When does the well e^(−r) + 12r²e^(−2r) first bind in the s wave? Pointwise and averaged bounds

Take H = −∇² − g v(r) (ħ = 1, mass ½) in the continuum in three dimensions, with v(r) = e^(−r) + 12r²e^(−2r). Bound states with ℓ = 0 appear at g = g₁, g₂, …. Write the radial function at zero energy as f/r, and bound g₁ by iterating from f₀ = 1 − e^(−2r). Compare the start 1 − e^(−3r), and the case of v multiplied by e^(−r).

Bounds are rounded outwards (lower ones down, upper ones up), and Temple's parameter ρ is rounded down. Errors and gaps come from the printed numbers.

Let h = Gf be the bounded solution of −h″ = v f with h(0) = 0. G has a positive kernel and eigenvalues 1/gⱼ, so g₁ lies between the extremes of f/Gf for any positive f (Collatz–Wielandt). Put fₙ₊₁ = Gfₙ.

v f₀ = e^(−r) + 12r²e^(−2r) − e^(−3r) − 12r²e^(−4r)
f₁ = 1471/288 − e^(−r) − (9/2 + 6r + 3r²)e^(−2r) + e^(−3r)/9 + (9/32 + 3r/4 + 3r²/4)e^(−4r)
f₀/f₁ has its minimum 1/(1471/288) = 288/1471 ≈ 0.19579 at r = ∞, and has its maximum, from the slopes, 2/(79/24) = 48/79 ≈ 0.60759 at r = 0. Then f₂, f₃ and f₄ are found in the same way, but not written out.

G is symmetric, so aᵢ₊ⱼ = ∫₀^∞ v fᵢ fⱼ dr depends only on i + j, and each aₖ/aₖ₊₁ is a Rayleigh quotient above g₁.
a₀ = 1 + 3 − 2/3 − 3/4 + 1/5 + 1/9 = 521/180 ≈ 2.894444
a₁ ≈ 11.5195070, a₀/a₁ ≈ 0.2512646
a₂ ≈ 47.4967768, a₁/a₂ ≈ 0.2425324
a₃ ≈ 196.731655, a₂/a₃ ≈ 0.2414293
a₄ ≈ 815.377736, a₃/a₄ ≈ 0.2412767

Temple's inequality needs a number ρ ≤ g₂. Here Tr G = ∫ r v dr = 11/2 = 5.5, so g₁ ≤ a₁/a₂ ≤ 0.2426 gives g₂ ≥ 1/(11/2 − 1/0.2426) ≥ 0.725. With ρ = 0.725, g₁ ≥ (ρaₖ₊₁ − aₖ)/(ρaₖ₊₂ − aₖ₊₁) if the numerator is positive, and k = 0 gives about 5.45720/22.9157. The row for fₙ gives the extremes of fₙ₋₁/fₙ, and then Temple's lower and Rayleigh's upper bound from the unrounded moments up to a₂ₙ, each pair with its relative gap.

iterate | least ratio | greatest | gap/g₁ | Temple | Rayleigh | gap/g₁
f₁ | 0.195 | 0.608 | 171% | 0.2381 | 0.2426 | 1.9%
f₂ | 0.2332 | 0.260 | 11% | 0.241200 | 0.241277 | 0.032%
f₃ | 0.2399 | 0.2434 | 1.5% | 0.2412502 | 0.24125185 | 0.00068%
f₄ | 0.24106 | 0.24154 | 0.20% | 0.241251296 | 0.241251330 | 0.000014%

A validated node count gives 0.2412513185 < g₁ < 0.2412513186, and g₂ ≈ 1.665. Measured from the middle of that interval, the last step divided the least ratio's error by 7.1 and Rayleigh's by 46. Knowing g₂ ≥ 1.66 would raise Temple's bound at f₂ to 0.24125076, and cut its error from 0.021% to 0.00023%.

Starting instead from f₀ = 1 − e^(−3r):
v f₀ = e^(−r) + 12r²e^(−2r) − e^(−4r) − 12r²e^(−5r)
f₁ = 53223/10000 − e^(−r) − (9/2 + 6r + 3r²)e^(−2r) + e^(−4r)/16 + (72/625 + 48r/125 + 12r²/25)e^(−5r)
f₀/f₁ has its minimum 1/(53223/10000) = 10000/53223 ≈ 0.18789 at r = ∞, and has its maximum, from the slopes, 3/(1779/500) = 500/593 ≈ 0.84317 at r = 0. Then f₂ is found in the same way, but not written out.
a₀ = 1 + 3 − 1/2 − 48/125 + 1/7 + 3/64 = 185121/56000 ≈ 3.305732
a₁ ≈ 12.78789, a₀/a₁ ≈ 0.2585049
a₂ ≈ 52.55155, a₁/a₂ ≈ 0.2433399
So a₁/a₂ gives g₁ ≤ 0.2434, an error of 0.89% instead of 0.56%, and f₁/f₂ lies between 0.2315 and 0.267, a gap of 15% instead of 11%.

For v multiplied by e^(−r), from f₀ = 1 − e^(−2r):
v f₀ = e^(−2r) + 12r²e^(−3r) − e^(−4r) − 12r²e^(−5r)
f₁ = 86507/90000 − e^(−2r)/4 − (8/9 + 16r/9 + 4r²/3)e^(−3r) + e^(−4r)/16 + (72/625 + 48r/125 + 12r²/25)e^(−5r)
f₀/f₁ has an interior minimum just above 1.04 at r ≈ 3.9, and has its maximum, from the slopes, 2/(4261/4500) = 9000/4261 ≈ 2.1122 at r = 0. Then f₂ is found in the same way, but not written out.
a₀ = 1/2 + 8/9 − 1/2 − 48/125 + 1/6 + 24/343 = 572273/771750 ≈ 0.7415264
a₁ ≈ 0.6199495, a₀/a₁ ≈ 1.196108
a₂ ≈ 0.5256250, a₁/a₂ ≈ 1.179452
a₃ ≈ 0.4464997, a₂/a₃ ≈ 1.177212
a₄ ≈ 0.3793894, a₃/a₄ ≈ 1.176890
Tr G = 41/36 ≈ 1.1389 and g₁ ≤ a₁/a₂ ≤ 1.18 allow ρ = 3.43. Temple's quotient at f₂ is about 1.00587/0.854806, so the moments give 1.17672 ≤ g₁ ≤ 1.176891, while f₁/f₂ lies between 1.151 and 1.237. These gaps are 0.015% and 7.3% of the node count's g₁ ≈ 1.1768.